The order of the levels of a spiked oscillator

In the continuum in three dimensions, H = −∇² + V(r) (ħ = 1, mass ½), with V(r) = r² + 100/r^(5/2). A level's label starts with its number of radial nodes plus one. In what order do the lowest levels come, and how short a proof does each step have?

Bounds are rounded outwards (lower ones down, upper ones up), and each staircase's heights away from the curve that it bounds, sometimes with an extra margin. Gaps between levels come from the printed numbers.

At a fixed energy ε, the reduced radial function obeys w″ = Qw, with Q = ℓ(ℓ + 1)/r² + (V − ε). By Sturm's theorem its zeros count the sector's levels below ε, and raising Q can only remove zeros. So a staircase above Q can prove that one level is below ε, and a staircase below Q that the next is above. The table lists consecutive levels from a validated integration, with the running number of states, not counting spin. It then gives the uncertified kinetic energy, the gap to the next level, between the middles of their intervals and relative to the lower one's kinetic energy, a separating ε, and the fewest steps found for the two staircases, with at most 60 each and round radii.

level | E between | states | ⟨T⟩ | gap | ε | steps
1s | 17.541 and 17.542 | 1 | 1.09 | 21% | – | none found
1p | 17.770 and 17.771 | 4 | 1.32 | 34% | 18 | 28 + 21
1d | 18.221 and 18.222 | 9 | 1.75 | 38% | 18.5 | 23 + 11
1f | 18.878 and 18.879 | 16 | 2.37 | 36% | 19.3 | 16 + 10
1g | 19.723 and 19.724 | 25 | 3.15 | 32% | 20.2 | 15 + 7
1h | 20.735 and 20.736 | 36 | 4.04 | 25% | 21.2 | 15 + 19
2s | 21.754 and 21.755 | 37 | 3.18 | 4.3% | – | none found
1i | 21.8917 and 21.8918 | 50 | 5.01 | 1.7% | – | none found
2p | 21.9780 and 21.9781 | 53 | 3.40 | – | – | –

Two of these pairs of staircases are written out below. On a step of height ±k², let a be k times its length. Then y = w′/w becomes k(y + k tanh a)/(k + y tanh a) for +k², and k(y − k tan a)/(k + y tan a) for −k². w starts at zero, and the last step adds a zero if it's entered with y < −k. A wall is an infinitely high step, which starts w at zero or ends the count. Each row gives the radius where a step ends, its height (proved in interval arithmetic), a, the new y and the zeros so far. The proof itself uses unrounded a and y.

For 1f < 19.3, Q = 100/r^(5/2) + 12/r² − 19.3 + r², and a staircase above Q must give at least one zero:
r | height | a | y | zeros
1.65 | wall | – | ∞ | 0
2 | 16.43 | 1.419 | 4.558 | 0
2.2 | 5.38 | 0.4639 | 3.005 | 0
2.4 | 1.95 | 0.2793 | 2.135 | 0
2.55 | −0.24 | 0.07348 | 1.589 | 0
2.7 | −1.32 | 0.1723 | 1.119 | 0
2.85 | −2.01 | 0.2127 | 0.6948 | 0
3.2 | −2.4 | 0.5422 | −0.1878 | 0
3.4 | −2.01 | 0.2835 | −0.6250 | 0
3.5 | −1.7 | 0.1304 | −0.8494 | 0
3.7 | −0.93 | 0.1929 | −1.253 | 0
3.9 | 0.03 | 0.03464 | −1.664 | 0
4.1 | 1.17 | 0.2163 | −2.133 | 0
4.4 | 3.15 | 0.5324 | −3.061 | 0
5 | 7.97 | 1.694 | 31.79 | 1
∞ | wall | – | – | 1

For 1g > 19.3, Q = 100/r^(5/2) + 20/r² − 19.3 + r², and a staircase below Q must give no zeros:
r | height | a | y | zeros
2.05 | 6.28 | 5.137 | 2.506 | 0
2.3 | 2.23 | 0.3733 | 1.901 | 0
2.5 | 0.26 | 0.1020 | 1.416 | 0
2.7 | −0.92 | 0.1918 | 0.9557 | 0
3.5 | −1.7 | 1.043 | −0.5675 | 0
3.7 | −1.06 | 0.2059 | −0.8844 | 0
3.9 | −0.36 | 0.1200 | −1.164 | 0
4.2 | 0.55 | 0.2225 | −1.525 | 0
4.9 | 2.23 | 1.045 | −1.769 | 0
∞ | 7.42 | – | k ≈ 2.724 | 0

For 1h < 21.2, Q = 100/r^(5/2) + 30/r² − 21.2 + r², and a staircase above Q must give at least one zero:
r | height | a | y | zeros
1.8 | wall | – | ∞ | 0
2.15 | 14.31 | 1.324 | 4.359 | 0
2.35 | 4.67 | 0.4322 | 2.877 | 0
2.5 | 1.57 | 0.1879 | 2.180 | 0
2.65 | −0.03 | 0.02598 | 1.639 | 0
2.8 | −1.15 | 0.1609 | 1.174 | 0
2.95 | −1.91 | 0.2073 | 0.7494 | 0
3.4 | −2.35 | 0.6898 | −0.3673 | 0
3.6 | −1.85 | 0.2720 | −0.8075 | 0
3.8 | −1.12 | 0.2117 | −1.238 | 0
4 | −0.19 | 0.08718 | −1.697 | 0
4.2 | 0.91 | 0.1908 | −2.283 | 0
4.5 | 2.86 | 0.5073 | −4.049 | 0
5.4 | 10.47 | 2.912 | 3.412 | 1
∞ | wall | – | – | 1

For 2s > 21.2, Q = 100/r^(5/2) − 21.2 + r², and a staircase below Q must give at most one zero:
r | height | a | y | zeros
1.65 | 10.11 | 5.246 | 3.180 | 0
1.85 | 3.7 | 0.3847 | 2.419 | 0
2 | 0.47 | 0.1028 | 1.828 | 0
2.1 | −1.15 | 0.1072 | 1.447 | 0
2.2 | −2.44 | 0.1562 | 1.048 | 0
2.3 | −3.45 | 0.1857 | 0.6321 | 0
2.45 | −4.56 | 0.3203 | −0.06947 | 0
2.6 | −5.27 | 0.3443 | −0.9026 | 0
3.4 | −5.82 | 1.930 | 2.766 | 1
3.6 | −4.95 | 0.4450 | 1.071 | 1
3.8 | −4.18 | 0.4089 | 0.1505 | 1
3.9 | −3.21 | 0.1792 | −0.1714 | 1
4 | −2.67 | 0.1634 | −0.4485 | 1
4.1 | −2.08 | 0.1442 | −0.6891 | 1
4.2 | −1.46 | 0.1208 | −0.8980 | 1
4.4 | −0.8 | 0.1789 | −1.295 | 1
4.6 | 0.62 | 0.1575 | −1.577 | 1
5 | 2.16 | 0.5879 | −1.848 | 1
∞ | 5.58 | – | k ≈ 2.362 | 1